A trapped atom with Weyl spin–orbit coupling

A spin-½ particle in three continuum dimensions has H = ½p² + ½r² + 0.75σ·p + ½σ·L, with Pauli matrices σ and ħ = m = 1. Enclose E, the second level of total angular momentum J = 1/2.

Bounds, including intermediate ones, are rounded outwards (lower ones down, upper ones up). Relative gaps come from the printed numbers.

The oscillator states (n, ℓ) in this sector have ℓ = 0 or 1, and energy 2n + ℓ + 3/2. On them σ·L = 0 and −2. The term in σ·p joins (n, 0) to (n, 1), with the squared element 0.5625(n + 3/2), and (n, 1) to (n + 1, 0), with 0.5625(n + 1). The sector is a chain with energies aᵢ and bonds bᵢ from i to i + 1:
i | n, ℓ | aᵢ | bᵢ²
0 | 0, 0 | 1.5 | 0.84375
1 | 0, 1 | 1.5 | 0.5625
2 | 1, 0 | 3.5 | 45/32
3 | 1, 1 | 3.5 | 1.125
4 | 2, 0 | 5.5 | 63/32
5 | 2, 1 | 5.5 | 1.6875
6 | 3, 0 | 7.5 | 81/32
7 | 3, 1 | 7.5 | 2.25
8 | 4, 0 | 9.5 | 99/32
9 | 4, 1 | 9.5 | 2.8125

Cutting the chain gives upper bounds. For lower bounds, Cauchy–Schwarz trades each bond b of the tail for shifts −w and −b²/w of its two sites. If the tail then stays above ε, there are at most as many levels below ε as negative pivots dᵢ = aᵢ − ε − bᵢ²/dᵢ₊₁.

Keep 4 sites, with w alternating between 0.39 and 0.62 from b₃ on. Site 4 becomes 5.5 − 0.62 − 1.125/0.39 ≥ 1.995, and site 5 becomes 5.5 − 0.39 − (63/32)/0.62 ≥ 1.934. Every two sites these rise by 0.56 and 1.1. At ε = 1.933:
  d₃ = 1.567 − 0.39 ≈ 1.177
  d₂ = 1.567 − (45/32)/1.177 ≈ 0.372225
  d₁ = −0.433 − 0.5625/0.372225 ≈ −1.94418
  d₀ = −0.433 + 0.84375/1.94418 ≈ 0.00099
With one negative pivot, E ≥ 1.933. The plain cut at ε = 2.026 has
  d₃ = 1.474
  d₂ = 1.474 − (45/32)/1.474 ≈ 0.51996
  d₁ = −0.526 − 0.5625/0.51996 ≈ −1.6078
  d₀ = −0.526 + 0.84375/1.6078 ≈ −0.0012
With two negative pivots, E ≤ 2.026.

Keep 8 sites, with w alternating between 0.32 and 0.43 from b₇ on. Site 8 becomes 9.5 − 0.43 − 2.25/0.32 ≥ 2.038750, and site 9 becomes 9.5 − 0.32 − (99/32)/0.43 ≥ 1.985232. Every two sites these rise by 0.24 and 0.69. At ε = 1.936101:
  d₇ = 5.563899 − 0.32 ≈ 5.2439
  d₆ = 5.563899 − (81/32)/5.2439 ≈ 5.081195
  d₅ = 3.563899 − 1.6875/5.081195 ≈ 3.2317921
  d₄ = 3.563899 − (63/32)/3.2317921 ≈ 2.95471687
  d₃ = 1.563899 − 1.125/2.95471687 ≈ 1.183151859
  d₂ = 1.563899 − (45/32)/1.183151859 ≈ 0.375336442
  d₁ = −0.436101 − 0.5625/0.375336442 ≈ −1.93475644
  d₀ = −0.436101 + 0.84375/1.93475644 ≈ 0.00000040
With one negative pivot, E ≥ 1.936101. The plain cut at ε = 1.936114 has
  d₇ = 5.563886
  d₆ = 5.563886 − (81/32)/5.563886 ≈ 5.10894318
  d₅ = 3.563886 − 1.6875/5.10894318 ≈ 3.23358285
  d₄ = 3.563886 − (63/32)/3.23358285 ≈ 2.95504123
  d₃ = 1.563886 − 1.125/2.95504123 ≈ 1.18318065
  d₂ = 1.563886 − (45/32)/1.18318065 ≈ 0.3753524
  d₁ = −0.436114 − 0.5625/0.3753524 ≈ −1.934706
  d₀ = −0.436114 + 0.84375/1.934706 ≈ −0.0000012
With two negative pivots, E ≤ 1.936114.

In exact arithmetic, with gaps relative to the oscillator energy 1:
sites | first w | lower | upper | relative gap | seconds
2 | 0.78 | 1.54 | 2.42 | 0.88 | 0.03
3 | 1.3 | 1.88 | 2.23 | 0.35 | 0.04
4 | 0.39 | 1.933 | 2.026 | 0.093 | 0.04
5 | 0.62 | 1.935 | 1.955 | 0.020 | 0.04
6 | 0.34 | 1.9360 | 1.9382 | 0.0022 | 0.04
8 | 0.32 | 1.936101 | 1.936114 | 1.3e-5 | 0.04
10 | 0.31 | 1.936101325 | 1.936101358 | 3.3e-8 | 0.04

The eigenstate's weights on sites 0 to 7 are about 0.3155, 0.0711, 0.2839, 0.2853, 0.0368, 0.0069, 4.5e-4 and 4.2e-5 (uncertified).

The lowest level at four values of J:
J | without σ·p | lower | upper
1/2 | 1.5 | 0.46371 | 0.46372
3/2 | 2 | 1.08787 | 1.08788
5/2 | 2.5 | 1.66161 | 1.66162
7/2 | 3 | 2.21015 | 2.21016
Of these, J = 1/2 is the lowest.